A Delsarte–Yudin test of the axes through a Reed–Solomon code of length 4 and dimension 4 over GF(4) as a ground state of 1/(r² + 2) on ℝP¹¹

N = 256 undirected axes in ℝ¹² act as classical particles. Two at an angle θ have the distance r = sin θ. The energy E sums 1/(r² + 2) over all 32640 pairs, and E₀ is its minimum. The candidate is the axes through the values of all polynomials of degree below 4 over GF(4) at 4 fixed points, with each symbol replaced by a vertex of a regular tetrahedron centred at 0 and the whole vector normalized.

Bounds are rounded outwards (lower ones down, upper ones up). Unlike other decimals, differences from a bound (also as percentages) use its printed value.

Words that differ in w places have the inner product 1 − (1/3)w. Any 4 symbols determine a word, so inclusion–exclusion counts its partners as 12 at w = 1, 54 at w = 2, 108 at w = 3, 81 at w = 4. For axes these inner products are squared.

With t = cos²θ, a pair has f(t) = 1/(3 − t). The zonal polynomials of ℝP¹¹ are P₁ = (12t − 1)/11, P₂ = (224t² − 84t + 3)/143, P₃ = (384t³ − 288t² + 48t − 1)/143, P₄ = (12672t⁴ − 14784t³ + 5040t² − 504t + 7)/2431, … Decimals are calculated from unrounded values, and then rounded.
t | partners n | f | P₁ | P₂ | P₃ | P₄
0 | 108 | 1/3 | −1/11 | 3/143 | −1/143 | 7/2431
1/9 | 135 | 9/26 | 1/33 | −289/11583 | 317/34749 | −3737/1772199
4/9 | 12 | 9/23 | 13/33 | 73/1053 | −691/34749 | −127/12393
So E/N = ½ Σ n f = 52281/1196. The candidate's structure factors S_k = 1 + Σ n P_k are S₁ = 0, S₂ = 256/351, S₃ = 14336/11583, S₄ = 48512/53703, so it's a 1-design. Any configuration's S_k are sums of squares, and for h = Σ c_k P_k,
2E/N = 256c₀ − h(1) + Σ n (f − h) + Σ_(k≥1) c_k S_k.
A bound needs h ≤ f and c₁, c₂, … ≥ 0.

Interpolating f at its own 0, 1/9, 1/9, 4/9, 4/9 gives Newton coefficients 1/3, 3/26, 27/676, 243/15548, 2187/357604, and h = 0.3433333 + (116105/995072) P₁ + 0.03110889 P₂ + (49005/7042048) P₃ + (4131/3521024) P₄. It proves E₀/N ≥ 43.6970, and misses the candidate by (c₂S₂ + c₃S₃ + c₄S₄)/2 ≈ 0.0162.

In an ideal 2-design, the 255 partners would have Σt = 61/3, Σt² = 25/7. Radau quadrature puts them at 0 and the root of 427t − 75, that is at 0, 0.1756, with weights 139.24, 115.76. Let h touch f nearby. The divided differences of f at 0, 1/5, 1/5 are
order 0: 1/3, 5/14, 5/14
order 1: 5/42, 25/196
order 2: 25/588
Newton's products expand as
t = 1/12 + (11/12) P₁
t(t − 1/5) = 1/840 + (77/480) P₁ + (143/224) P₂
So h = 33913/98784 + (935/8064) P₁ + (3575/131712) P₂. The slack f − h = (25/588)t(t − 1/5)²/(3 − t) is nonnegative on [0, 1). Hence E₀/N ≥ (256c₀ − h(1))/2 = (256 × 33913/98784 − 143/294)/2, and
43.6997 ≤ E₀/N ≤ 43.7133.

These bounds differ by 0.0136, which is 22% of the 0.0618 saved over random positions. Of the slack, 6.5% comes from t = 1/9, 19.8% from t = 4/9 and 73.7% from S₂. The candidate is not a ground state: numerical descent reaches a verified E/N ≤ 43.7007, which is below the candidate's E/N by 0.0125, or 92% of the gap. So 43.6997 ≤ E₀/N ≤ 43.7007.

Lower degrees give 43.660 (degree 1, contacts at 0.08).